A particle in a polyiamond of 37 triangles

·· ·· ·· ·· ▲A ▼B ▲C ·· ·· ·· ··
·· ▲D ▼E ▲F ▼G ▲H ▼I ▲J ▼K ▲L ··
▲M ▼N ▲O ▼P ▲Q ▼R ▲S ▼T ▲U ·· ··
▼V ▲W ▼X ▲Y ▼Z ▲a ▼b ▲c ▼d ▲e ▼f
·· ▼g ·· ▼h ▲i ▼j ·· ▼k ·· ·· ··

These equilateral triangles of side 1 are joined along their common edges. Bound the lowest eigenvalue λ₁ of the continuum −∇² with hard walls. How fast do the bounds converge?

Bounds are rounded outwards (lower ones down, upper ones up), and the tabulated levels μ are rounded down. Gaps and errors come from the printed numbers.

The area is 37√3/4, so Faber–Krahn gives λ₁ ≥ 1.134. Along the three lattice directions, chord lengths ℓ are at most (6, 5, 4) in X; (5, 5, 4) in F, G, O and P; (6, 4, 4) in Y, Z, a and b. Each chord costs at least π²/ℓ², |∇ψ|² is 2/3 of the three squared derivatives' sum, and no triangle, listed or not, has a smaller Σ1/ℓ² than the first, so λ₁ ≥ (2π²/3)(1/36 + 1/25 + 1/16) ≥ 0.8571.

Crouzeix–Raviart functions are linear on each triangle and match only at edge midpoints. Their lowest level μ obeys μu = 16u − 4s, where s sums u over the other edges of an edge's two triangles. By Collatz–Wielandt, the largest s/u for any positive u on the 45 inner edges bounds μ from below:

edge | u | s | s/u ≤
AB | 14 | 37 + 13 = 50 | 3.572
AG | 37 | 14 + 57 + 65 = 136 | 3.676
BC | 13 | 14 + 33 = 47 | 3.616
CI | 33 | 13 + 62 + 47 = 122 | 3.697
DE | 18 | 25 + 39 = 64 | 3.556
DN | 25 | 18 + 24 + 49 = 91 | 3.640
EF | 39 | 18 + 57 + 69 = 144 | 3.693
FG | 57 | 37 + 39 + 69 + 65 = 210 | 3.685
FP | 69 | 39 + 57 + 72 + 87 = 255 | 3.696
GH | 65 | 37 + 57 + 62 + 83 = 239 | 3.677
HI | 62 | 33 + 65 + 83 + 47 = 228 | 3.678
HR | 83 | 65 + 62 + 93 + 86 = 306 | 3.687
IJ | 47 | 33 + 62 + 29 + 49 = 173 | 3.681
JK | 29 | 47 + 49 + 8 = 104 | 3.587
JT | 49 | 47 + 29 + 67 + 38 = 181 | 3.694
KL | 8 | 29 | 3.625
MN | 24 | 25 + 12 + 49 = 86 | 3.584
MV | 12 | 24 + 19 = 43 | 3.584
NO | 49 | 25 + 24 + 72 + 59 = 180 | 3.674
OP | 72 | 69 + 49 + 59 + 87 = 264 | 3.667
OX | 59 | 49 + 72 + 41 + 56 = 218 | 3.695
PQ | 87 | 69 + 72 + 93 + 87 = 321 | 3.690
QR | 93 | 83 + 87 + 87 + 86 = 343 | 3.689
QZ | 87 | 87 + 93 + 69 + 72 = 321 | 3.690
RS | 86 | 83 + 93 + 67 + 74 = 317 | 3.687
ST | 67 | 49 + 86 + 74 + 38 = 247 | 3.687
Sb | 74 | 86 + 67 + 66 + 53 = 272 | 3.676
TU | 38 | 49 + 67 + 24 = 140 | 3.685
Ud | 24 | 38 + 32 + 17 = 87 | 3.625
VW | 19 | 12 + 41 + 17 = 70 | 3.685
WX | 41 | 59 + 19 + 17 + 56 = 151 | 3.683
Wg | 17 | 19 + 41 = 60 | 3.530
XY | 56 | 59 + 41 + 69 + 38 = 207 | 3.697
YZ | 69 | 87 + 56 + 38 + 72 = 253 | 3.667
Yh | 38 | 56 + 69 + 15 = 140 | 3.685
Za | 72 | 87 + 69 + 66 + 42 = 264 | 3.667
ab | 66 | 74 + 72 + 42 + 53 = 241 | 3.652
aj | 42 | 72 + 66 + 16 = 154 | 3.667
bc | 53 | 74 + 66 + 32 + 23 = 195 | 3.680
cd | 32 | 24 + 53 + 23 + 17 = 117 | 3.657
ck | 23 | 53 + 32 = 85 | 3.696
de | 17 | 24 + 32 + 5 = 61 | 3.589
ef | 5 | 17 | 3.400
hi | 15 | 38 + 16 = 54 | 3.600
ij | 16 | 42 + 15 = 57 | 3.563

So μ ≥ 16 − 4×122/33 = 40/33, from CI. Liu's bound 1/λ₁ ≤ 1/μ + (0.1893h)² allows for what such functions miss on triangles of side h. With h = 1 it gives λ₁ ≥ 1.161. From above, take a continuous piecewise linear ψ with these values on the lattice with h = 1/2, where dots lie on the wall:

                     ·   ·   ·
                   ·   3   3   ·
         ·   ·   ·   6   7   5   ·   ·   ·
       ·   4   7  10  12  11   7   3   0   ·
     ·   5   9  13  15  15  12   7   ·   ·   ·
   ·   4   9  13  16  17  15  11   5   ·
 ·   2   6  10  14  16  15  12   8   3   ·   ·   ·
   ·   3   6   9  12  12   9   6   4   1   0   ·
     ·   2   ·   6   8   6   ·   2   ·   ·   ·
       ·   ·   ·   3   3   ·   ·   ·
         ·       ·   ·   ·       ·

With Σψ² = 4460 and Σψψ′ = 12100 over neighbouring pairs, λ₁ ≤ 32(13380 − 12100)/(13380 + 12100) ≤ 1.608. On finer meshes, the same two methods give:

h | edges | μ | lower | upper | gap/upper | time
1/2 | 201 | 1.4043 | 1.3868 | 1.5952 | 13% | 20 ms
1/4 | 846 | 1.452679 | 1.44796 | 1.52442 | 5.0% | 30 ms
1/8 | 3468 | 1.472057 | 1.47084 | 1.50011 | 2.0% | 70 ms
1/16 | 14040 | 1.47986 | 1.47955 | 1.49115 | 0.78% | 0.8 s (also bounding λ₂ to λ₅)

Given λ₂ ≥ 3.17 from the last mesh, Lehmann–Goerisch with 3421 quartic functions narrows this to 1.485290 ≤ λ₁ ≤ 1.485340.

Against λ₁ ≈ 1.48532, halving h divides the lower bound's error by 2.64, 2.58 and 2.51 in turn, and the upper bound's by 2.81, 2.64 and 2.54. The widest corners are 300°, where ψ grows as r^(3/5), so the factor should tend to 2^(6/5) = 2.30 rather than 4.